Is there a gap in a four-state chain with the moves 01 ↔ 11 ↔ 21, 02 ↔ 33 and 10 ↔ 13?

Each site of an infinite chain has the states |0⟩, |1⟩, |2⟩, |3⟩, and H = Σhᵢ, where hᵢ acts on 2 consecutive sites as P₁ + P₂ + P₃ + P₄, with orthogonal projectors on
P₁: 3|01⟩ + 2|11⟩ − |21⟩
P₂: 2|02⟩ − |33⟩
P₃: |10⟩ + 3|13⟩
P₄: the span of |03⟩, |20⟩
Bound Δ, the infimum of the positive spectrum over all finite defects and domain walls between zero-energy states.

All bounds are rounded outwards (lower ones down, upper ones up). The percentage width comes from the printed bounds.

Up to period 3, the repeating patterns on which no term acts are 0, 2, 23, 123 and 223.

Upper bounds. H maps a finite defect in such patterns only to other shapes and positions of it, and any positive level among these is at least Δ. A search of hundreds of defects for low levels gave these examples:
- …222 0 222… and …222 33 222… form a closed class, which stays in place. On it 5H = [[9,−2], [−2,1]]. Here the lowest level is (5 − 2√5)/5 ≤ 0.1056.
- …222 30 222…, …222 333 222… and …222 023 222… form a closed class, which stays in place. On it 5H = [[4,−2,0], [−2,2,−2], [0,−2,9]]. Here the lowest level is (5 − √21)/5 ≤ 0.08349.
- …222 0231 222… belongs to a closed class of 12 shapes, which stays in place. Here there are 3 zero modes, and the next level is at most 0.08125.
- …222 1 222… reaches more than 1000 shapes. Keeping 3, 10, 40, 200, 1000 of them, always adding the narrowest neighbour (widths up to 2, 3, 4, 6, 7), and minimizing ⟨H²⟩/⟨H⟩, which ignores zero modes, gives Δ ≤ 0.186, 0.0935, 0.0615, 0.0388, 0.0309.

On 3 sites, h₁+h₂ splits the strings on which it acts into connected classes:
the 11 strings connected to 001: eigenvalues 0 (×4), 0.176, 0.444, 0.751, 1, …
002 033: [[4,−2], [−2,6]]/5, characteristic polynomial 5x² − 10x + 4, eigenvalues (5 − √5)/5, (5 + √5)/5
003 (and 8 more with this spectrum): 1
010 013 110 113 210 213: [[52,21,30,0,−15,0], [21,108,0,30,0,−15], [30,0,27,21,−10,0], [0,30,21,83,0,−10], [−15,0,−10,0,12,21], [0,−15,0,−10,21,68]]/70, eigenvalues 0 (×2), 1 (×3), 2
012 112 212 (and 1 more with this spectrum): [[9,6,−3], [6,4,−2], [−3,−2,1]]/14, eigenvalues 0 (×2), 1
020 330 (and 1 more with this spectrum): [[9,−2], [−2,1]]/5, characteristic polynomial 5x² − 10x + 1, eigenvalues (5 − 2√5)/5, (5 + 2√5)/5
022 332 (and 2 more with this spectrum): [[4,−2], [−2,1]]/5, eigenvalues 0, 1
023 302 333: [[4,0,−2], [0,4,−2], [−2,−2,2]]/5, eigenvalues 0, 4/5, 6/5
102 103 132 133: [[9,0,3,−4], [0,11,0,3], [3,0,9,0], [−4,3,0,11]]/10, characteristic polynomial 125x⁴ − 500x³ + 705x² − 410x + 81, eigenvalues 0.420, 0.846, 1.15, 1.58
203: 2

Lower bounds. Let εₘ be the least nonzero level of m consecutive terms with open ends. Terms more than 1 apart commute, so their products are ≥ 0, and ‖h‖ ≤ 1. Squaring the block and adding its translates, as Knabe did, then gives Δ ≥ (mεₘ − 1)/(m − 1), which no length below makes positive. More flexibly, a semidefinite program makes Σᵢⱼhᵢhⱼ/(m − |i − j|) − γΣhᵢ/m + Y⊗1 − 1⊗Y ≥ 0 on the block, where Y acts on the excited states of m − 1 terms, within each class of strings that they connect. Over all translates Y cancels and only distant products are missing, so H² ≥ γH and Δ ≥ γ.
m | largest matrix | εₘ ≥ | in the class of | unknowns in Y | γ | seconds
2 | 11 | 0.1055 | 020 | 5 | fails (≈ −0.79) | 0.02
3 | 40 | 0.0205 | 0202 | 75 | fails (≈ −0.20) | 0.08
4 | 148 | 0.0205 | 02022 | 1112 | 0.00758 | 2

What mattered at m = 4. Each version of that inequality is limited by a worst block state (uncertified), whose products at distance 0, 1, … add up to about the best γ, in units of its energy. With Y = 0 it has 11, 36, 39, 14% of its energy on successive terms, whereas Y forces equal shares.
version | % of its energy in the leading parts of h | products by distance | γ
Y = 0 | P₁: 60, P₄: 36, P₂: 4, the rest: <1 | 1.000, −1.283, 0.046, 0.001 | none
no products beyond distance 1 | P₄: 50, P₂: 50 | 1.000, −1.365 | none
full | P₁: 70, P₄: 29, the rest: 1 | 1.0000, −1.0562, 0.0607, 0.0031 | 0.00758

So 0.00758 ≤ Δ ≤ 0.0309, a width of 75% of the upper bound.